An electron in a layer with an electric field and a Robin wall: local-energy bounds

In effective atomic units, H = −½ d²/dz² + 0.25z acts in the 1D continuum region 0 < z < 4, with ψ = 0 at z = 0 and ∂ψ/∂z = −0.25ψ at z = 4. The electric force is 0.25, towards the left wall. Bound E, the lowest level, from both sides.

Bounds, including intermediate ones, are rounded outwards (lower ones down, upper ones up). Gaps and shortfalls come from the printed numbers.

Since 0.25z ≥ 0, and the lowest level without it is at least 0.1286, E ≥ 0.1286.

Put z = 4x and write ψ = f(x). On 0 < x < 1,
  Hf = [−f″ + 32x f]/32.
The boundary conditions are f(0) = 0 and f′(1) = −f(1). If f > 0 inside, E lies between the extremes of the local energy e = Hf/f (Barta). For e to stay finite, f needs f″(0) = 0.

For f = a₀ + a₁x + a₂x² + a₃x³ that means a₀ = 0, a₂ = 0 and a₀ + 2a₁ + 3a₂ + 4a₃ = 0, so f = 2x − x³ = x(2 − x²). Then e = (3 + 32x − 16x³)/(32 − 16x²), which is least at x = 0 and greatest at x = 1, so 0.09375 ≤ E ≤ 1.1875.

Degree 5 allows:
  f = x(7 − 24x² + 26x³ − 8x⁴) = 7x − 24x³ + 26x⁴ − 8x⁵,
  f′ = 7 − 72x² + 104x³ − 40x⁴,
  f″ = −144x + 312x² − 160x³,
  32·Hf = 144x − 88x² + 160x³ − 768x⁴ + 832x⁵ − 256x⁶,
  e = (18 − 11x + 20x² − 96x³ + 104x⁴ − 32x⁵)/(28 − 96x² + 104x³ − 32x⁴).
Expand both polynomials in x^j(1 − x)^(5 − j):
j | numerator | denominator | ratio
0 | 18 | 28 | 0.643
1 | 79 | 140 | 0.564
2 | 156 | 184 | 0.848
3 | 78 | 96 | 0.813
4 | 18 | 28 | 0.643
5 | 3 | 4 | 0.750
The denominators are positive, so f has no other zero and e is a weighted mean of the ratios. Rows 1 and 2 prove 0.564 ≤ E ≤ 0.848. Subdivision sharpens that to 0.626 ≤ E ≤ 0.758, with e least near x = 0.09.

Degree 9 does better:
  f = x(25 − 96x² + 67x³ + 125x⁴ − 228x⁵ + 150x⁶ − 45x⁷ + 5x⁸) = 25x − 96x³ + 67x⁴ + 125x⁵ − 228x⁶ + 150x⁷ − 45x⁸ + 5x⁹,
  f′ = 25 − 288x² + 268x³ + 625x⁴ − 1368x⁵ + 1050x⁶ − 360x⁷ + 45x⁸,
  f″ = −576x + 804x² + 2500x³ − 6840x⁴ + 6300x⁵ − 2520x⁶ + 360x⁷,
  32·Hf = 576x − 4x² − 2500x³ + 3768x⁴ − 4156x⁵ + 6520x⁶ − 7656x⁷ + 4800x⁸ − 1440x⁹ + 160x¹⁰,
  e = (144 − x − 625x² + 942x³ − 1039x⁴ + 1630x⁵ − 1914x⁶ + 1200x⁷ − 360x⁸ + 40x⁹)/(200 − 768x² + 536x³ + 1000x⁴ − 1824x⁵ + 1200x⁶ − 360x⁷ + 40x⁸).
Expand both polynomials in x^j(1 − x)^(9 − j):
j | numerator | denominator | ratio
0 | 144 | 200 | 0.7200
1 | 1295 | 1800 | 0.7194
2 | 4551 | 6432 | 0.7076
3 | 8635 | 11960 | 0.7220
4 | 9576 | 13288 | 0.7207
5 | 6764 | 9536 | 0.7093
6 | 3221 | 4544 | 0.7088
7 | 1009 | 1408 | 0.7166
8 | 188 | 264 | 0.7121
9 | 17 | 24 | 0.7083
Rows 2 and 3, rounded outwards, prove 0.7075 ≤ E ≤ 0.7220.

The next level is Δ ≈ 0.619 higher. Polynomials fitted to flatten e about a numerical solution's energy, checked exactly, give:
degree | lower | upper | gap/Δ | seconds
5 | 0.668 | 0.760 | 0.15 | 0.008
7 | 0.705 | 0.724 | 0.031 | 0.009
9 | 0.71446 | 0.71533 | 0.0014 | 0.01
11 | 0.714889 | 0.714900 | 1.8e-5 | 0.02
14 | 0.714894668 | 0.714894702 | 5.5e-8 | 0.02

At E ≈ 0.7149 the eigenfunction's series begins x − 3.81x³ + 2.67x⁴ + 4.36x⁵, and f/25 begins x − 3.84x³ + 2.68x⁴ + 5x⁵. The printed f of degree 9 has ⟨z⟩ ≈ 2.026, against 2.031 for the eigenfunction (both uncertified). Its bounds are 0.023 Δ apart, while its mean energy is only 7.6e-6 Δ above E (from unrounded values). The comparison bound falls short of the best upper bound by 0.95 Δ (potential's minimum).

Local-energy bounds on the same level as the outer wall moves:
outer wall's z | lower | upper
2.8 | 0.68943 | 0.68944
3.6 | 0.70341 | 0.70342
4 | 0.71489 | 0.71490
5.2 | 0.73356 | 0.73357
Enlarging the cavity from 2.8 to 3.6 raises the level, which couldn't happen with ψ = 0 on that wall.